Is there a gap in a weighted Motzkin chain?

Each site of an infinite chain has the states |0⟩, |u⟩, |d⟩, and H = Σhᵢ, where hᵢ acts on 2 consecutive sites as P₁ + P₂ + P₃, with orthogonal projectors on
P₁: |0u⟩ − 4|u0⟩
P₂: 2|d0⟩ − |0d⟩
P₃: |00⟩ − 2|ud⟩
Bound Δ, the infimum of the positive spectrum over all finite defects and domain walls between zero-energy states.

All bounds are rounded outwards (lower ones down, upper ones up). The percentage width comes from the printed bounds, as does the percentage after “at least”, which is rounded down.

The moves conserve the count N(u) − N(d). Up to period 3, the repeating patterns on which no term acts are u and d.

Upper bounds. H maps a finite defect in such patterns only to other shapes and positions of it, and any positive level among these is at least Δ (z is the Bloch phase per step, tried at ±1). A search of hundreds of defects for low levels gave these examples:
- …uuu 0 uuu… only hops, in steps of 1. On it 17H = 17 − 4z − 4z⁻¹. At z = 1 this is 9/17.
- …ddd 0 ddd… only hops, in steps of 1. On it 5H = 5 − 2z − 2z⁻¹. At z = 1 this is 1/5.

On 3 sites, h₁+h₂ splits the strings on which it acts into connected classes:
000 0ud u0d ud0: [[34,−34,0,−34], [−34,73,−20,0], [0,−20,97,−34], [−34,0,−34,136]]/85, characteristic polynomial 2125x⁴ − 8500x³ + 10805x² − 4610x + 196, eigenvalues 0.0476, 0.909, 1.09, 1.95
00u 0u0 u00 uud udu: [[22,−20,0,0,−34], [−20,85,−20,0,0], [0,−20,97,−34,0], [0,0,−34,68,0], [−34,0,0,0,68]]/85, characteristic polynomial x(7225x⁴ − 28900x³ + 41505x² − 25210x + 5396), eigenvalues 0, 0.504, 0.905, 1.09, 1.50
00d 0d0 udd d00 dud: [[2,−2,−2,0,0], [−2,5,0,−2,0], [−2,0,4,0,0], [0,−2,0,5,−2], [0,0,0,−2,4]]/5, characteristic polynomial x(625x⁴ − 2500x³ + 3525x² − 2050x + 404), eigenvalues 0, 0.416, 0.863, 1.14, 1.58
0uu u0u uu0: [[1,−4,0], [−4,17,−4], [0,−4,16]]/17, eigenvalues 0, 13/17, 21/17
0du d0u du0: [[17,−34,0], [−34,73,−20], [0,−20,80]]/85, characteristic polynomial x(85x² − 170x + 81), eigenvalues 0, (85 − 2√85)/85, (85 + 2√85)/85
0dd d0d dd0: [[1,−2,0], [−2,5,−2], [0,−2,4]]/5, eigenvalues 0, 3/5, 7/5

A short certificate, checked exactly, is M = 0.25{h₁,h₂} + 0.4{h₂,h₃} + 0.35{h₃,h₄} + 0.6{h₁,h₃} + 0.4{h₂,h₄} + {h₁,h₄} + ΣᵢΣ_P aᵢ(P) Pᵢ ≥ 0, where h = ΣP:
projector | a₁, a₂, a₃, a₄ | 1 − Σa
P₁ | 0.15, 0.35, 0.35, 0.06 | 0.09
P₂ | 0.08, 0.35, 0.35, 0.13 | 0.09
P₃ | 0.35, 0.23, 0.18, 0.15 | 0.09
The anticommutators have total weight 1 at each distance up to 3, as in H², and farther terms commute and have products ≥ 0. So the translates of M add up to at most H² − 0.09H, and Δ ≥ 0.09.

Lower bounds. Let εₘ be the least nonzero level of m consecutive terms with open ends. Terms more than 1 apart commute, so their products are ≥ 0, and ‖h‖ ≤ 1. Squaring the block and adding its translates, as Knabe did, then gives Δ ≥ (mεₘ − 1)/(m − 1), which no length below makes positive. More flexibly, a semidefinite program makes Σᵢⱼhᵢhⱼ/(m − |i − j|) − γΣhᵢ/m + Y⊗1 − 1⊗Y ≥ 0 on the block, where Y acts on the excited states of m − 1 terms, within each class of strings that they connect. Over all translates Y cancels and only distant products are missing, so H² ≥ γH and Δ ≥ γ.
m | largest matrix | εₘ ≥ | in the class of | unknowns in Y | γ | seconds
2 | 5 | 0.0476 | 000 | 3 | fails (≈ −0.45) | 0.01
3 | 12 | 0.0396 | 000d | 39 | 0.1908 | 0.05
4 | 30 | 0.0374 | 000dd | 333 | 0.199999 | 0.1
5 | 76 | 0.0368 | 000ddd | – | not run | 0.03
6 | 196 | 0.0367 | 000dddd | – | not run | 0.1

What mattered at m = 4. Each version of that inequality is limited by a worst block state (uncertified), whose products at distance 0, 1, … add up to about the best γ, in units of its energy. With Y = 0 it has 49, 50, 1, ≈0% of its energy on successive terms, whereas Y forces equal shares.
version | % of its energy in the leading parts of h | products by distance | γ
Y = 0 | P₂: 46, P₃: 40, P₁: 14 | 1.000, −1.280, 0.014, 0.0002 | none
no products beyond distance 1 | P₂: 70, P₃: 16, P₁: 14 | 1.000, −0.858 | 0.141
full | P₂: 100 | 1.000, −0.800, ≈0, ≈0 | 0.199999

So 0.199999 ≤ Δ ≤ 1/5, a width of under 0.001% of the upper bound. The level ε₆ ≤ 0.0368, with 43, 51, 5, 1, <1, ≈0% of its energy on successive terms, lies at least 81% below Δ: the ends put it inside the bulk gap.